Free energy of the Ising model with couplings of both signs on the edge-decorated triangular lattice with two types of bond

The infinite edge-decorated triangular lattice has sites A, B, C and D in each cell (x,y). With a bare letter meaning cell 0, the bonds of type 1 are the translates of A–B, B–C(1,−1) and B–D; those of type 2 are the translates of A–B(−1,0), B–C and B–D(0,−1). Each site has a spin + or −, and δᵢⱼ is 1 for equal spins and 0 otherwise. The Boltzmann weight has a factor 3^δᵢⱼ for each bond of type 1 and (5/6)^δᵢⱼ for each bond of type 2. Up to a shift of the energy's zero, that is H = −ΣJσᵢσⱼ with βJ₁ = 0.549 and βJ₂ = −0.091. Z sums these weights on a box of N sites with free boundaries. Bound p = lim (ln Z)/N, which is −βf per site.

Bounds are rounded outwards (lower ones down, upper ones up). Gaps and percentages come from the printed numbers.

Label sublattices by x − y mod 3, and give the states +, − independent probabilities (3/5, 2/5) on A₀, C₂ and D₀; (4/7, 3/7) on A₁, C₀ and D₁; (3/8, 5/8) on A₂, C₁ and D₂; (5/8, 3/8) on B₀; (7/11, 4/11) on B₁; (3/11, 8/11) on B₂. By Gibbs–Bogoliubov, p is at least any state's entropy plus its mean log weight, here 0.66295 + 0.40032 ln 3 + 0.35958 ln(5/6), so p ≥ 1.0371.

Order the sites by y, then x, then letter, and write the weight as a product of one factor W per site, which depends on that site and on a few earlier ones, its shield. Summing over the last site turns its W into a number R(shield), and so on backwards, so each site multiplies Z by between min R and max R. Moving a positive factor from some sites in one W to their translates in another leaves p unchanged, and can make R more even. Each site is numbered 0, and its shield 1, 2, … is the first k of its list, but always includes those before the semicolon, with which it interacts.
A: B(−1,0); C(1,−1), D(0,−1), C(2,−1), D(−1,0), D(1,−1), C(−1,0), C(3,−1), D(−2,0), D(2,−1)
B: A, C(1,−1), D(0,−1); C(2,−1), D(−1,0), D(1,−1), C(−1,0), C(3,−1), D(−2,0), D(2,−1)
C: B; D(−1,0), C(−1,0), D(−2,0), C(2,−1), C(−2,0), D(1,−1), D(−3,0), C(3,−1), C(−3,0)
D: B; C, C(2,−1), D(−1,0), D(1,−1), C(3,−1), C(−1,0), D(2,−1), D(−2,0), C(4,−1)
Shield states are listed up to reversing all spins.

With nothing moved, only the sites that interact with site 0 matter.
A: W = (5/6)^δ₀₁, and R = 5/6 + 1 = 11/6 always.
B: W = 3^(δ₀₁ + δ₀₂) · (5/6)^δ₀₃, so R(+++) = 15/2 + 1 = 17/2, R(++−) = 9 + 5/6 = 59/6, R(+−+) = R(+−−) = 5/2 + 3 = 11/2.
C: W = (5/6)^δ₀₁, and R = 5/6 + 1 = 11/6 always.
D: W = 3^δ₀₁, and R = 3 + 1 = 4 always.
Hence 11/6 × 11/2 × 11/6 × 4 ≤ e^(4p) ≤ 11/6 × 59/6 × 11/6 × 4, and 1.075 ≤ p ≤ 1.222.

At k = 2, move factors from 1,2 of B to 0,2 of A and 2,3 of B to 0,2 of C.
A: W = (5/6)^δ₀₁ · (5/3)^δ₀₂, so R(++) = 25/18 + 1 = 43/18, R(+−) = 5/6 + 5/3 = 5/2.
B: W = 3^(δ₀₁ + δ₀₂) · (5/6)^δ₀₃ · (3/5)^δ₁₂ · (13/12)^δ₂₃, so R(+++) = 39/8 + 13/20 = 221/40, R(++−) = 27/5 + 1/2 = 59/10, R(+−+) = 5/2 + 3 = 11/2, R(+−−) = 13/4 + 65/24 = 143/24.
C: W = (5/6)^δ₀₁ · (12/13)^δ₀₂, so R(++) = 10/13 + 1 = 23/13, R(+−) = 5/6 + 12/13 = 137/78.
D: W = 3^δ₀₁, and R = 3 + 1 = 4 always.
Hence 43/18 × 11/2 × 137/78 × 4 ≤ e^(4p) ≤ 5/2 × 143/24 × 23/13 × 4, and 1.131 ≤ p ≤ 1.165.

At k = 3, move factors from 2,3 of A to 0,2 of C; 1,2 of B to 0,2 of A; 1,3 of B to 0,3 of A and 2,3 of B to 0,2 of C.
A: W = (5/6)^δ₀₁ · (72/71)^δ₂₃ · (5/3)^δ₀₂ · (13/14)^δ₀₃, so R(+++) = 650/497 + 72/71 = 1154/497, R(++−) = 25/18 + 13/14 = 146/63, R(+−+) = 65/84 + 5/3 = 205/84, R(+−−) = 60/71 + 780/497 = 1200/497.
B: W = 3^(δ₀₁ + δ₀₂) · (5/6)^δ₀₃ · (3/5)^δ₁₂ · (14/13)^(δ₁₃ + δ₂₃), so R(+++) = 882/169 + 588/845 = 4998/845, R(++−) = 27/5 + 1/2 = 59/10, R(+−+) = R(+−−) = 35/13 + 42/13 = 77/13.
C: W = (5/6)^δ₀₁ · (71/72)^δ₀₂ · (13/14)^δ₀₂, so R(+++) = R(++−) = 0.763 + 1 = 1.763, R(+−+) = R(+−−) = 0.833 + 0.916 = 1.749.
D: W = 3^δ₀₁, and R = 3 + 1 = 4 always.
Hence, rounding outwards, 146/63 × 59/10 × 1.749 × 4 ≤ e^(4p) ≤ 205/84 × 77/13 × 1.764 × 4, and 1.140 ≤ p ≤ 1.157.

At k = 4, move factors from 1,2 of A to 0,4 of B; 2,3 of A to 0,2 of C; 1,2 of B to 0,2 of A; 1,3 of B to 0,3 of A; 1,4 of B to 0,4 of A; 2,3 of B to 0,2 of C and 2,4 of B to 3,0 of C.
A: W = (5/6)^δ₀₁ · (45/43)^δ₁₂ · (52/51)^δ₂₃ · (93/56)^δ₀₂ · (27/29)^δ₀₃ · (58/59)^δ₀₄, so R(++++) = 2.4186, R(+++−) = 1.3749 + 1.0489 = 2.4238, R(++−+) = 1.42375 + 0.97434 ≈ 2.3981, R(++−−) = 2.4061, R(+−++) = 2.4234, R(+−+−) = 2.4084, R(+−−+) = 2.4118, R(+−−−) = 2.3995.
B: W = 3^(δ₀₁ + δ₀₂) · (5/6)^δ₀₃ · (43/45)^δ₀₄ · (56/93)^δ₁₂ · (29/27)^(δ₁₃ + δ₂₃) · (59/58)^(δ₁₄ + δ₂₄), so R(++++) = 5.1516 + 0.7188 = 5.8704, R(+++−) = 5.2100 + 0.6638 = 5.8738, R(++−+) = 5.3586 + 0.5192 = 5.8778, R(++−−) = 5.41935 + 0.47949 ≈ 5.8988, R(+−++) = R(+−−−) = 2.6101 + 3.2778 = 5.8879, R(+−+−) = R(+−−+) = 2.7315 + 3.1321 = 5.8636.
C: W = (5/6)^δ₀₁ · (51/52)^δ₀₂ · (27/29)^δ₀₂ · (58/59)^δ₀₃, so R(++++) = R(+++−) = 0.7480 + 1 = 1.7480, R(++−+) = R(++−−) = 0.7609 + 0.9831 = 1.7440, R(+−++) = R(+−+−) = 0.8192 + 0.9131 = 1.7323, R(+−−+) = R(+−−−) = 0.8333 + 0.8977 = 1.7310.
D: W = 3^δ₀₁, and R = 3 + 1 = 4 always.
Hence, rounding outwards, 2.3980 × 5.8635 × 1.7309 × 4 ≤ e^(4p) ≤ 2.4239 × 5.8989 × 1.7481 × 4, and 1.1445 ≤ p ≤ 1.1513.

Next, arbitrary moved factors are optimized for each side separately, the lower one by a local search. The upper bound is then the Markov entropy decomposition, which replaces the entropy per site by that of a site given its shield. Gaps are relative to Δ = p − 1.0368, the gain over uniformly random states, which is 0.111 at the midpoint of the best bounds.
k | shield states | p ≥ | p ≤ | gap/Δ | time
1 | 7 | 1.075 | 1.222 | 132% | 0.06 s
2 | 10 | 1.133 | 1.162 | 26% | 0.05 s
3 | 16 | 1.141 | 1.155 | 13% | 0.07 s
4 | 32 | 1.1459 | 1.1495 | 3.2% | 0.09 s
6 | 128 | 1.14731 | 1.14812 | 0.73% | 0.1 s
8 | 512 | 1.14764 | 1.14777 | 0.12% | 0.2 s
10 | 2,048 | 1.147692 | 1.147718 | 0.023% | 3 s

The Bethe approximation, 1.147749, lies 0.028% of Δ above the best upper bound. At k = 8, the upper bound is 1.222 with nothing moved, no better with one-site factors, 1.14790 with pairs, no better with triples and 1.14777 with four-site factors, as with all factors.

The local distribution that attains the k = 10 upper bound has, uncertified, ⟨δᵢⱼ⟩ = 0.750 on type 1 and ⟨δᵢⱼ⟩ = 0.455 on type 2, against 0.534 and 0.479 in the product state. With the weight (5/6)^(δᵢⱼ) changed to w^(δᵢⱼ), w = 125/153 gives p ≤ 1.140992 and w = 17/20 gives p ≤ 1.154515. As p is convex in ln w, with slope (3/4)⟨δᵢⱼ⟩ on type 2, chords to p ≥ 1.147692 prove 0.4511 ≤ ⟨δᵢⱼ⟩ ≤ 0.4595, averaged over bonds of type 2.